Partition function of an Ising spin glass on the complete bipartite graph K(4,5)

Spins σ = ±1 on sites a to i have H = −ΣJσσ′ over 20 bonds.
J = 1: ae, ah, ai, be, bf, bh, ce, cf, de, df, dh
J = −1: af, ag, bg, bi, cg, ch, ci, dg, di
Bound ln Z at kT = 2.

Bounds are rounded outwards (lower ones down, upper ones up), and the gaps between them come from the printed numbers.

As a trial state, keep only the tree ah, be, bg, bh, ce, cf, de, di. Correlations multiply along it, with t = tanh(1/2) = 0.4621, so the other bonds' J⟨σσ⟩ are: ae via hb, t³; af via hbec, −t⁵; ag via hb, t³; ai via hbed, −t⁵; bf via ec, t³; bi via ed, t³; cg via eb, t³; ch via eb, −t³; ci via ed, t³; df via ec, t³; dg via eb, t³; dh via eb, t³. Gibbs–Bogoliubov adds (8t³ − 2t⁵)/T to 9 ln 2 + 8 ln cosh(1/2), so ln Z ≥ 7.572. Retuning the tree's correlations gives 8.523, with de moving most, to 0.98.

If a random tree contains each bond with probability ρ, then H is the mean of tree models with couplings J/ρ, and convexity bounds ln Z from above. With the three trees
af, ag, bh, bi, ce, cg, ch, dg
af, bf, bg, cg, ci, de, dh, di
ae, ag, ah, ai, be, bf, cf, df
equally likely, ln Z ≤ 9 ln 2 + (16/3) ln cosh(3/2) + (8/3) ln cosh(3/4) ≤ 11.490. Over all 32,000 spanning trees, ρ is the effective resistance: 2/5 on every bond. That gives 11.325.

Any n sites can hold Σρ ≤ n − 1, and within that limit the best ρ evens out |J|/ρ. The densest part is the whole graph, with Σ|J| = 20 for eight tree bonds. So ln Z ≤ 9 ln 2 + 8 ln cosh(5/4) ≤ 11.325, whatever the signs.

Splitting Z by the relative signs of some spins merges them into one, which feels the sum of their fields. Each line bounds one branch's ln Z with its own best ρ, after any constant ΣJσσ′/T among the merged spins.
a = b: field 2e − 2g + 2h; 8 ln 2 + 5 ln cosh(6/5) + 2 ln cosh(1) ≤ 9.3812
a = −b: field −2f + 2i; 8 ln 2 + 7 ln cosh(1) ≤ 8.5817
a = b = c: field 3e + f − 3g + h − i; 7 ln 2 + 2 ln cosh(3/2) + 4 ln cosh(1) ≤ 8.299
a = b = −c: field e − f − g + 3h + i; 7 ln 2 + ln cosh(3/2) + 5 ln cosh(9/10) ≤ 7.507
a = −b = c: field e − f − g − h + i; 7 ln 2 + 6 ln cosh(5/6) ≤ 6.732
a = −b = −c: field −e − 3f + g + h + 3i; 7 ln 2 + 2 ln cosh(3/2) + 4 ln cosh(1) ≤ 8.299
a = b = c = d: field 4e + 2f − 4g + 2h − 2i; 6 ln 2 + 2 ln cosh(2) + 3 ln cosh(1) ≤ 8.1103
a = b = c = −d: field 2e − 2g; 6 ln 2 + 2 ln cosh(1) ≤ 5.0265
a = b = −c = d: field 2e − 2g + 4h; 6 ln 2 + ln cosh(2) + 2 ln cosh(1) ≤ 6.3515
a = b = −c = −d: field −2f + 2h + 2i; 6 ln 2 + 3 ln cosh(1) ≤ 5.4603
a = −b = c = d: field 2e − 2g; 6 ln 2 + 2 ln cosh(1) ≤ 5.0265
a = −b = c = −d: field −2f − 2h + 2i; 6 ln 2 + 3 ln cosh(1) ≤ 5.4603
a = −b = −c = d: field −2f + 2h + 2i; 6 ln 2 + 3 ln cosh(1) ≤ 5.4603
a = −b = −c = −d: field −2e − 4f + 2g + 4i; 6 ln 2 + 2 ln cosh(2) + 2 ln cosh(1) ≤ 7.6765
The table sums Z over the branches, giving each its own retuned tree for the lower bound. The spins are picked greedily for the upper bound, in an untimed search. Gaps are relative to ln Z − 9 ln 2, which by enumeration is 2.625.
spins merged | ln Z ≥ | ln Z ≤ | gap | time
ab | 8.691 | 9.753 | 40% | 0.05 s
abc | 8.780 | 9.278 | 19% | 0.1 s
abcd | 8.863 | 8.864 | 0.038% | 0.01 s

Of 60 rings of 4 bonds, 26 are frustrated. Enumeration gives the levels −14 (×2), −12 (×4), −10 (×6), −8 (×16), … and ln Z = 8.863. Bethe's choice ρ = 1 gives 8.641, which the bounds already show to be too low. At other temperatures, without branching, ln Z is bounded as follows.
T | tree ≥ | exact | reweighted ≤
8 | 6.30 | 6.40 | 6.63
4 | 6.53 | 6.88 | 7.71
1 | 14.96 | 15.00 | 20.75
1/2 | 28.72 | 28.73 | 40.70